Ising model on the ruby lattice, with J₁, J₂, J₃, J₄ and J₆

The infinite ruby lattice has sites (−1,−1), (2,−1), (1,1), (3,1), (−1,2), (1,3), repeated with periods (5,0) and (0,5), with metric R² = x² + xy + y². Each site has a spin σ = ±1, and H = Σ J σᵢσⱼ, counting each pair once, with couplings labelled by symmetry class.

class | R² | example | pairs per site
1 | 3 | (2,−1) to (1,1) | 1
2 | 4 | (1,1) to (3,1) | 1
3 | 7 | (4,−1) to (1,1) | 1
4 | 9 | (−2,1) to (1,1) | 1
6 | 13 | (1,1) to (4,2) | 2

Bound the ground-state energy per site, E₀, for (J₁, J₂, J₃, J₄, J₆) = (20, 10, −13, 12, −11), (4, 3, 3, 1, −1), (5, −2, −1, 2, −1), (10, −4, 1, 3, −3) and (−12, −7, 4, 8, 6).

With spatial averages C = ⟨σᵢσⱼ⟩, the energy per site is E = J₁C₁ + J₂C₂ + J₃C₃ + J₄C₄ + 2J₆C₆. An inequality that holds in every state of a small cluster can be averaged over all the cluster's symmetry images. That makes it a linear constraint on these moments in any configuration, periodic or not. Below, a, b, c, … are the values on a cluster's sites, in order, and brackets give the classes of their pairs. Each step adds a constraint that the last optimum violates, and minimizes E again. The steps were picked from a wider search, with the final certificate known.

For (20, 10, −13, 12, −11), E = 20C₁ + 10C₂ − 13C₃ + 12C₄ − 22C₆. Term by term, E ≥ −77 at the moments (C₁, C₂, C₃, C₄, C₆) = (−1, −1, 1, −1, 1).
On the triangle a (2,−1), b (3,1), c (−1,2) [ab in class 3; ac in 4; bc in 6], ⟨(a−b+c)²⟩ = 3 − 2C₃ + 2C₄ − 2C₆ ≥ 1, as the sum is odd, so L₁ = 1 − C₃ + C₄ − C₆ ≥ 0. It was −2 at the last optimum; now linear programming gives E ≥ −53 at (−1, −1, 1, 1, 1).
On the triangle a (1,1), b (4,2), c (2,4) [bc in 2; ab, ac in 6], (b+c−a)² ≥ 1 gives L₂ = 1 + C₂ − 2C₆ ≥ 0. It was −2; now E ≥ −43 at (−1, −1, 1, 0, 0).
On (−2,1), (1,1), (−1,2) [ac, bc in 1; ab in 4], (a+b+c)² ≥ 1 gives L₃ = 1 + 2C₁ + C₄ ≥ 0. It was −1; now E ≥ −33 at (−1, 1, 1, 1, 1).
On (2,−1), (1,1), (3,1) [ab in 1; bc in 2; ac in 3], (a+b−c)² ≥ 1 gives L₄ = 1 + C₁ − C₂ − C₃ ≥ 0. It was −2, but (−3/5, −3/5, 1, 1/5, 1/5) still reaches −33.
On (1,1), (4,2), (1,3) [ac in 2; bc in 3; ab in 6], (a−b+c)² ≥ 1 gives L₅ = 1 + C₂ − C₃ − C₆ ≥ 0. It was −4/5; now E ≥ −55/2 at (−1/2, 0, 1/2, 0, 1/2).
On a (2,−1), b (1,1), c (3,1), d (−1,2), e (1,3) [ab, bd in 1; bc, be, ce in 2; ac, de in 3; ad in 4; ae, cd in 6], ⟨(a+b−c+d−e)²⟩ = 5 + 4C₁ − 2C₂ − 4C₃ + 2C₄ − 4C₆ ≥ 1, so L₆ = 2 + 2C₁ − C₂ − 2C₃ + C₄ − 2C₆ ≥ 0. It was −1; now E ≥ −77/3 at (−1/3, −1/3, 1/3, −1/3, 1/3).
The certificate is E + 77/3 = 2L₁ + (9/2)L₂ + (49/6)L₃ + (22/3)L₅ + (11/6)L₆, in which no term is negative. From above, a search of periodic cells suggests σ = −1 only at (−1,−3), (1,−2), (−1,−1), (1,1), (2,4), (3,6), with periods (5,0), (−5,10) (12-site cell). Per cell 8 of 12, 8 of 12, 4 of 12, 8 of 12 and 8 of 24 pairs are antiparallel, which matches the optimum, so E₀ = −77/3.
Relative to the ordering energy (a uniformly random configuration’s energy minus this one’s), 77/3, the gap went 200%, 106%, 68%, 29%, 29%, 7.1%, 0, and dropping one constraint reopens it to 5.2% (L₁), 23% (L₂), 64% (L₃), 29% (L₅) or 7.1% (L₆). For general couplings the multipliers are (2J₄ − J₁)/2 on L₁, (J₃ − 2J₆)/2 on L₂, (2J₁ + 2J₂ + J₃ + 2J₄ + 2J₆)/6 on L₃, (J₁ + 4J₂ − 4J₃ − 2J₄ + 4J₆)/6 on L₅ and (J₁ − 2J₂ − J₃ − 2J₄ − 2J₆)/6 on L₆. Varying J₆ alone, the proof holds for −22 ≤ J₆ ≤ −13/2. Above −13/2 the structure is beaten by σ = +1 only where x + y ≡ 2, 3 mod 5 (6-site cell), with moments (−1/3, −1/3, 1, −1/3, −1/3).

For (4, 3, 3, 1, −1), E = 4C₁ + 3C₂ + 3C₃ + C₄ − 2C₆. With L₁ to L₆, E ≥ −9 at (−1, −1, −1, 1, 0).
On the sites of L₄, (a+b+c)² ≥ 1 gives L₇ = 1 + C₁ + C₂ + C₃ ≥ 0. It was −2; now E ≥ −5 at (−1, 1, −1, 1, 1).
On the sites of L₅, (b+c−a)² ≥ 1 gives L₈ = 1 − C₂ + C₃ − C₆ ≥ 0. It was −2; now E ≥ −24/5 at (0, −1/5, −4/5, −1, 2/5).
On (1,−2), (−2,1), (1,1) [all pairs in class 4], (a+b+c)² ≥ 1 gives L₉ = 1 + 3C₄ ≥ 0. It was −2; now E ≥ −23/5 at (−1/3, −1/15, −3/5, −1/3, 7/15).
On a (2,−1), b (4,−1), c (1,1), d (3,1), e (1,3) [ac, bd in 1; ab, cd, ce, de in 2; ad, bc in 3; ae, be in 6], ⟨(a+b+c+d−e)²⟩ = 5 + 4C₁ + 4C₃ − 4C₆ ≥ 1, so L₁₀ = 1 + C₁ + C₃ − C₆ ≥ 0. It was −2/5; now E ≥ −13/3 at (−1/3, −1/3, −1/3, −1/3, 1/3).
The certificate is E + 13/3 = (2/3)L₂ + (1/2)L₃ + (7/3)L₇ + (1/6)L₉ + (2/3)L₁₀. Take σ = −1 only at (1,−2), (−1,−1), (1,1), (1,3), (2,4), (3,6), with periods (5,0), (−5,10) (12-site cell). Per cell 8 of 12, 8 of 12, 8 of 12, 8 of 12 and 8 of 24 pairs are antiparallel, which matches the optimum, so E₀ = −13/3.
Relative to the ordering energy, 13/3, the gap went 108%, 15%, 11%, 6.2%, 0, and dropping one constraint reopens it to 10% (L₂), 7.7% (L₃), 62% (L₇), 7.7% (L₉) or 6.2% (L₁₀). As C₃ = −1/3 − (1/3)L₂ − (1/2)L₃ + (1/3)L₇ + (1/6)L₉ + (2/3)L₁₀, any configuration within ε of E₀ has −1/3 − ε ≤ C₃ ≤ −1/3 + ε.

For (5, −2, −1, 2, −1), E = 5C₁ − 2C₂ − C₃ + 2C₄ − 2C₆. With L₁ to L₁₀, E ≥ −38/9 at (−5/9, 5/9, −1/9, 1/9, 1/3).
On (1,1), (3,1), (−1,2) [ac in 1; ab in 2; bc in 6], (a−b+c)² ≥ 1 gives L₁₁ = 1 + C₁ − C₂ − C₆ ≥ 0. It was −4/9; now E ≥ −34/9 at (−1/3, 5/9, 1/9, −1/3, 1/9).
On (4,−1), (−1,2), (2,4) [all pairs in a further class 7, with R² = 19], (a+b+c)² ≥ 1 gives 1 + 3C₇ ≥ 0. On a (2,−1), b (4,−1), c (1,1), d (3,1), e (−1,2) [ac, bd, ce in 1; ab, cd in 2; ad, bc in 3; ae in 4; de in 6; be in 7], ⟨(a−b+c−d+e)²⟩ = 5 + 6C₁ − 4C₂ − 4C₃ + 2C₄ − 2C₆ − 2C₇ ≥ 1, so 2 + 3C₁ − 2C₂ − 2C₃ + C₄ − C₆ − C₇ ≥ 0. Adding these two with weights 1 and 3 cancels C₇ and leaves L₁₂ = 7 + 9C₁ − 6C₂ − 6C₃ + 3C₄ − 3C₆ ≥ 0. It was −4/3; now E ≥ −11/3 at (−1/3, 1/3, 0, −1/3, 1/3).
The certificate is E + 11/3 = (5/4)L₃ + (1/4)L₆ + (1/12)L₉ + (5/4)L₁₁ + (1/12)L₁₂. Take σ = −1 only at (2,−6), (−1,−1), (1,1), (3,1), (8,1), (−1,2), (4,2), (1,3), (−3,4), (−1,4), (1,6), (1,8), with periods (5,5), (10,−10) (24-site cell). Per cell 16 of 24, 8 of 24, 12 of 24, 16 of 24 and 16 of 48 pairs are antiparallel, which matches the optimum, so E₀ = −11/3.
Relative to the ordering energy, 11/3, the gap went 15%, 3.0%, 0, and dropping one constraint reopens it to 27% (L₃), 3.0% (L₆), 3.0% (L₉), 7.4% (L₁₁) or 3.0% (L₁₂). The simpler choice of σ = −1 only where y ≡ 1, 4, 7, 8 mod 10 (12-site cell) has moments (−1, −1/3, 1/3, 1, 1/3), so the certificate's nonzero term is L₉ = 4, and it lies (1/12)·4 = 1/3 above the lower bound.

For (10, −4, 1, 3, −3), E = 10C₁ − 4C₂ + C₃ + 3C₄ − 6C₆. With L₁ to L₁₂, E ≥ −74/9 at (−1/3, 1/9, −1/9, −1/3, 5/9).
On a (1,−2), b (−1,−1), c (2,−1), d (4,−1), e (−2,1), f (1,1), g (3,1), k (−1,2), l (−4,3), m (1,3), o (−3,4), p (−1,4), add these lines, whose means follow the arrows:
  4ab + 2(ac + be + cf + dg + ek + fk + lo + mp) → 20C₁
  −(fg + ko) − 2(fm + kp) − 3(gm + op) → −12C₂
  2(df + fp + kl + km) → 8C₃
  2(ae + bc) → 4C₄
  −(fo + gk) − 2(ad + bl) − 3(gp + mo) − 4(cm + dm + ep + lp) → −28C₆
  2(co + eg) − 2(al + bd) → 0, in a further class 8, with R² = 25
Over 2¹² states the least sum is −24, so L₁₃ = 6 + 5C₁ − 3C₂ + 2C₃ + C₄ − 7C₆ ≥ 0. It was −4/9; now E ≥ −8 at (−1/2, 0, 0, 0, 1/2).
The certificate is E + 8 = (5/2)L₃ + (5/2)L₁₁ + (1/2)L₁₃. Take σ = −1 only at (4,−3), (−1,−1), (1,1), (3,1), (1,3), (−3,4), with periods (5,5), (−5,10) (18-site cell). Per cell 12 of 18, 6 of 18, 12 of 18, 12 of 18 and 12 of 36 pairs are antiparallel, and the moments are (−1/3, 1/3, −1/3, −1/3, 1/3), so E₀ = −8.
Relative to the ordering energy, 8, the gap went 2.8%, 0, and dropping one constraint reopens it to 25% (L₃), 9.6% (L₁₁) or 2.8% (L₁₃). The simpler choice of σ = −1 only where y ≡ 1, 4, 7, 8 mod 10 (12-site cell) has moments (−1, −1/3, 1/3, 1, 1/3), so the certificate's nonzero term is L₁₃ = 4/3, and it lies (1/2)·(4/3) = 2/3 above the lower bound.

For (−12, −7, 4, 8, 6), E = −12C₁ − 7C₂ + 4C₃ + 8C₄ + 12C₆. With L₁ to L₁₃, E ≥ −113/3 at (1, 1, −1, −1/3, −1).
On the sites of L₁₁, (b+c−a)² ≥ 1 gives L₁₄ = 1 − C₁ − C₂ + C₆ ≥ 0. It was −2; now E ≥ −71/3 at (1, −1, −1, −1/3, −1).
On the sites of L₁, (a+b+c)² ≥ 1 gives L₁₅ = 1 + C₃ + C₄ + C₆ ≥ 0. It was −4/3; now E ≥ −55/3 at (1, −1, 1/3, −1/3, −1).
On the sites of L₃, (a+b−c)² ≥ 1 gives L₁₆ = 1 − 2C₁ + C₄ ≥ 0. It was −4/3; now E ≥ −15 at (1/3, −1/3, 1/3, −1/3, −1).
On the sites of L₂, (a+b+c)² ≥ 1 gives L₁₇ = 1 + C₂ + 2C₆ ≥ 0. It was −4/3; now E ≥ −131/9 at (1/3, 1/9, −1/9, −1/3, −5/9).
On the sites of L₆, ⟨(a−b+c+d+e)²⟩ = 5 − 4C₁ − 2C₂ + 4C₃ + 2C₄ + 4C₆ ≥ 1, so L₁₈ = 2 − 2C₁ − C₂ + 2C₃ + C₄ + 2C₆ ≥ 0. It was −4/9; now E ≥ −41/3 at (1/3, 1/9, 1/9, −1/3, −5/9).
On a cluster of 18 sites, optimized weights (not listed), checked on all 2¹⁸ states, give L₁₉ = 65 − 60C₁ − 20C₂ − 2C₃ + 27C₄ + 70C₆ ≥ 0. It was −16/3; now E ≥ −227/17 at (1/3, 11/51, 1/17, −1/3, −23/51).
The certificate is E + 227/17 = (23/17)L₉ + (64/17)L₁₄ + (5/17)L₁₆ + (35/17)L₁₈ + (1/17)L₁₉. Take σ = −1 only at (1,−4), (−1,−3), (1,−2), (−8,−1), (−6,−1), (−3,−1), (−1,−1), (2,−1), (7,−1), (1,1), (3,1), (6,1), (8,1), (4,2), (1,3), (11,3), (−6,4), (−1,4), (−2,6), (−1,7), (1,8), with periods (15,−5), (5,10) (42-site cell). Per cell 14 of 42, 16 of 42, 20 of 42, 28 of 42 and 60 of 84 pairs are antiparallel, and the moments are (1/3, 5/21, 1/21, −1/3, −3/7), so −227/17 ≤ E₀ ≤ −93/7. The gap, (1/17)·(8/7) = 8/119, comes from L₁₉ = 8/7. The search did not close it.
Relative to the ordering energy, 93/7, the gap went 184%, 78%, 38%, 13%, 9.6%, 2.9%, 0.51%, and dropping one constraint widens it to 15% (L₉), 16% (L₁₄), 3.5% (L₁₆), 8.9% (L₁₈) or 2.9% (L₁₉). The simpler choice of σ = −1 only where x + 3y ≡ 0, 1, 4, 5, 6, 19 mod 20 (24-site cell) has moments (1/3, 1/3, 0, −1/3, −1/3), so the certificate's nonzero term is L₁₉ = 6, and it lies (1/17)·6 = 6/17 above the lower bound.

The searches whose results were kept took 0.6 s.